Temple's bound with a proved gap for a 12-site piece of the triangular lattice in the Hubbard model

The sites, with one orbital each, lie on a triangular grid:

 1   2   3   4
   5   6   7
 8   9      10
  11      12

The 19 nearest-neighbour bonds are 1–2–3–4, 5–6–7, 8–9, 1–5, 2–5, 2–6, 3–6, 3–7, 4–7, 5–8, 5–9, 6–9, 7–10, 8–11, 9–11 and 10–12. The Hamiltonian is H = −t Σ hᵢⱼ + U Σ nᵢ↑nᵢ↓, where hᵢⱼ = Σσ (c†ᵢσ cⱼσ + h.c.) hops along a bond. Here t = −1 and U = 1, so energies are in units of |t|.

With six electrons and total spin 0, this finite lattice model has 15,730 multiplets, with energies E₀ ≤ E₁ ≤ …. We bound E₀ from both sides, using only products of the Hamiltonian with vectors.

Bounds are rounded outwards: lower ones (including Temple's ρ) down, and upper ones (the mean energies) up. Differences and percentages come from the printed numbers.

Temple's inequality says that a state with mean energy m and variance σ² gives E₀ ≥ m − σ²/(ρ − m), provided that m < ρ ≤ E₁. It follows from ⟨(H − E₀)(H − ρ)⟩ ≥ 0. A Ritz value for E₁ is an upper bound, so it can't serve as ρ. But the repulsion is positive, so no level Eⱼ falls as U grows, and at U = 0 all are known. The one-electron levels are −2.1855, −1.9576, −1.5854, −1.4209, −0.8738, −0.5741, −0.3017, 0.1463, 0.9928, 1.5401, 2.4199 and 3.8000. Listing their occupations from the lowest up, the free singlets begin:

level | occupations | energy
E₀ | 222 | −11.4570
E₁ | 2211 | −11.2925
E₂ | 2202 | −11.1280
E₃ | 2121 | −10.9203
E₄ | 2112 | −10.7558
E₅ | 22101 | −10.7454
E₆ | 1221 | −10.6924
E₇ | 22011 | −10.5809
E₈ | 1212 | −10.5279
E₉ | 221001 | −10.4457
E₁₀ | 2022 | −10.3836
E₁₁ | 21201 | −10.3732
E₁₂ | 220101 | −10.2812

The free E₁ gives ρ = −11.293, but at U = 1 the best trial state has m = −10.651584, which is above it. So start from E₁₂ ≥ −10.282 and raise U in steps, with the start and the steps planned from the numerical low spectrum up to the final U. Eⱼ ≥ x means that at most j levels lie below x, so finding i of them in a window under x leaves at most j − i below the window, there and at all larger U. Residuals verify each value to 10⁻⁴ (0.7 s in all, without the planning).

U | known | eigenvalues found below that | conclusion
0.1 | E₁₂ ≥ −10.282 | −10.2852, −10.2966, −10.3605 | E₉ ≥ −10.361
0.2 | E₉ ≥ −10.361 | −10.3661, −10.40891 | E₇ ≥ −10.410
0.3 | E₇ ≥ −10.410 | −10.4195, −10.4818, −10.4925 | E₄ ≥ −10.493
0.5 | E₄ ≥ −10.493 | −10.5296 | E₃ ≥ −10.530
0.75 | E₃ ≥ −10.530 | −10.5415 | E₂ ≥ −10.542
0.95 | E₂ ≥ −10.542 | −10.5683 | E₁ ≥ −10.569

So ρ = −10.569 is valid at U = 1, whereas such a chain from E₉ or E₁₀ is estimated to end near −10.67. The trial states are Lanczos vectors grown from the free ground singlet, which has Σ⟨nᵢ↑nᵢ↓⟩ = 0.0220 + 0.0884 + 0.2010 + 0.0165 + 0.2063 + 0.1484 + 0.0832 + 0.0243 + 0.1162 + 0.0144 + 0.0406 + 0.0010 = 0.9623, and so m ≈ −11.4570 + 1×0.9623. The tridiagonal matrix begins with −10.49, −4.84, −3.47, −1.82, 1.37 on its diagonal and 0.74, 3.20, 3.73, 4.88 beside it. Lehmann's bound is Temple's for the vector of the same Krylov space that makes it highest. Widths are shares of the 0.158 that m gains in all.

Lanczos steps | m ≥ E₀ | σ² | ρ − m | Temple | width | Lehmann | width
0 | −10.494 | 0.553 | −0.075 | no bound | – | no bound | –
1 | −10.590648 | 0.169 | 0.021648 | −18.4 | 4943% | −17.5 | 4373%
2 | −10.6217 | 0.0791 | 0.0527 | −12.13 | 955% | −11.64 | 644%
3 | −10.634 | 0.0475 | 0.065 | −11.37 | 466% | −11.03 | 251%
4 | −10.640 | 0.0256 | 0.071 | −11.01 | 234% | −10.83 | 120%
6 | −10.6456 | 0.0117 | 0.0766 | −10.80 | 98% | −10.704 | 37%
8 | −10.648 | 0.00569 | 0.079 | −10.721 | 46% | −10.672 | 15%
10 | −10.649 | 0.00411 | 0.080 | −10.701 | 33% | −10.662 | 8.2%
12 | −10.6505 | 0.00250 | 0.0815 | −10.682 | 20% | −10.6574 | 4.4%
15 | −10.6513 | 0.000904 | 0.0823 | −10.663 | 7.4% | −10.6540 | 1.7%
20 | −10.651567 | 0.000055 | 0.082567 | −10.65224 | 0.43% | −10.65185 | 0.18%
25 | −10.651584 | 0.0000088 | 0.082584 | −10.65170 | 0.073% | −10.651615 | 0.020%

Taking E₀ ≈ −10.651584, after six steps the upper bound is off by 0.0060 and Temple's by 0.15. The inequality allows the admixed states to sit at ρ, 0.0826 above E₀, while their typical excitation energy σ²/(m − E₀) is 0.0117/0.0060 ≈ 2.0. The numerical E₁ ≈ −10.537 in place of ρ would narrow Temple's last bracket by a factor of 1.39. Temple's last bound is −10.65170, and Lehmann's best gives −10.651615 ≤ E₀ ≤ −10.651584. This singlet is nondegenerate, with the next at least 0.082584 higher.